An exciton in a spherical nanocrystal with an ionized donor

An electron (1) and a hole (2) have the mass ratio m₂/m₁ = 1. In excitonic units, without image forces, H = −0.25∇₁² − 0.25∇₂² − 1/r₁ + 1/r₂ − 1/r₁₂, in the continuum ball r < 1, with ψ = 0 at its wall. Enclose E, the lowest L = 0 level.

Bounds are rounded outwards (lower ones, floors and orbital energies down, and upper ones and Ritz values up). Gaps and differences come from the printed numbers.

With T₁ and T₂ the kinetic terms, 0.3T₁ + 0.1T₂ − 1/r₁₂ is hydrogen-like with 1/μ = 0.2, so it's at least −μ/2 ≥ −2.50. The rest, with 0.7T₁ and 0.9T₂, has independent particles. Their orbitals, bounded by local energies and named as in hydrogen, put floors under the first levels. The last column is an estimate from above, from the largest basis below.
level | orbitals | their energies | floor | Ritz value
1 | 1s 1s | −1.16, 4.46 | 0.80 | 2.54
2 | 2p 2p | 1.61, 6.35 | 5.46 | 7.97
3 | 2s 1s | 3.66, 4.46 | 5.62 | 9.63
4 | 1s 2s | −1.16, 11.86 | 8.20 | 10.66
5 | 3d 3d | 4.15, 9.09 | 10.74 | 14.66
Given a floor ρ under level 2, Temple's inequality is E ≥ ⟨H⟩ − variance/(ρ − ⟨H⟩) for ⟨H⟩ < ρ. Lehmann's method optimizes it, and can use any later floor that exceeds the previous level's Ritz value, as at levels 2 and 5.

Let x₁, x₂ and x₁₂ be the distances in units of the radius. Trial functions are (1 − x₁)(1 − x₂) times a polynomial Q in them.
Q = 1 has, in the unit ball, ⟨−½∇₁²⟩ = 5, ⟨−½∇₂²⟩ = 5, ⟨1/x₁⟩ = 5/2, ⟨1/x₂⟩ = 5/2 and ⟨1/x₁₂⟩ = 25/14. In H these count 0.5, 0.5, −1, 1 and −1 times. So ⟨H⟩ ≈ 2.500 + 2.500 − 2.500 + 2.500 − 1.786, and E ≤ 3.22. With variance 11.75, Temple subtracts 11.75/2.246: E ≥ −2.02, which is weaker than level 1's floor.
Q = 2 − x₁ + x₂ − x₁₂ has ⟨−½∇₁²⟩ = 30261/5086, ⟨−½∇₂²⟩ = 26235/5086, ⟨1/x₁⟩ = 7826/2543, ⟨1/x₂⟩ = 5990/2543 and ⟨1/x₁₂⟩ = 5476/2543. So ⟨H⟩ ≈ 2.975 + 2.579 − 3.077 + 2.355 − 2.153, and E ≤ 2.68. With variance 4.911, Temple subtracts 4.911/2.781: E ≥ 0.91.
Q = 6 − 6x₁ + 12x₂ − 5x₁₂ + 3x₁² − 4x₁x₂ − 5x₂² + x₁x₁₂ − 2x₂x₁₂ + 2x₁₂² has ⟨−½∇₁²⟩ ≈ 6.02641, ⟨−½∇₂²⟩ ≈ 5.15850, ⟨1/x₁⟩ ≈ 3.17902, ⟨1/x₂⟩ = 194005/86833 and ⟨1/x₁₂⟩ ≈ 2.10226. So ⟨H⟩ ≈ 3.013 + 2.579 − 3.179 + 2.234 − 2.102, and E ≤ 2.55. With variance 0.4349, Temple subtracts 0.4349/2.915: E ≥ 2.39.

All Q up to a given degree, with gaps relative to ⟨1/r₁₂⟩ ≈ 2.11:
degree | functions | level whose floor is used | Lehmann lower | Ritz upper | relative gap | seconds, given the integrals
0 | 1 | 2 | −2.1 | 3.22 | 2.5 | 0.006
1 | 4 | 2 | 1.2 | 2.66 | 0.69 | 0.008
2 | 10 | 2 | 2.42 | 2.5446 | 0.059 | 0.007
3 | 20 | 2 | 2.525 | 2.53777 | 0.0061 | 0.02
4 | 35 | 2 | 2.5360 | 2.537295 | 6.1e-4 | 0.01
5 | 56 | 5 | 2.537199 | 2.5372635 | 3.1e-5 | 0.01
7 | 120 | 5 | 2.5372546 | 2.5372599 | 2.5e-6 | 0.02
9 | 220 | 5 | 2.53725878 | 2.53725973 | 4.5e-7 | 0.06
The first of these printed bounds to beat the floor 0.80 is at degree 1.

At degree 5, keeping only some powers of x₁₂, with the best Ritz value standing for E:
powers | functions | Lehmann | Ritz | E − Lehmann | Ritz − E
0 only | 21 | 2.13 | 2.65 | 0.41 | 0.11
0, 2, 4 | 34 | 2.18 | 2.557 | 0.36 | 0.020
0, 1 | 36 | 2.498 | 2.5446 | 0.039 | 0.0073

The best function's kinetic energies are 2.995 and 2.588, and the central charge contributes −3.160 and 2.223 (uncertified). As the radius varies:
radius | lower | upper
0.6 | 10.1342 | 10.1343
0.8 | 4.8739 | 4.8740
1 | 2.5372 | 2.5373
1.2 | 1.3196 | 1.3197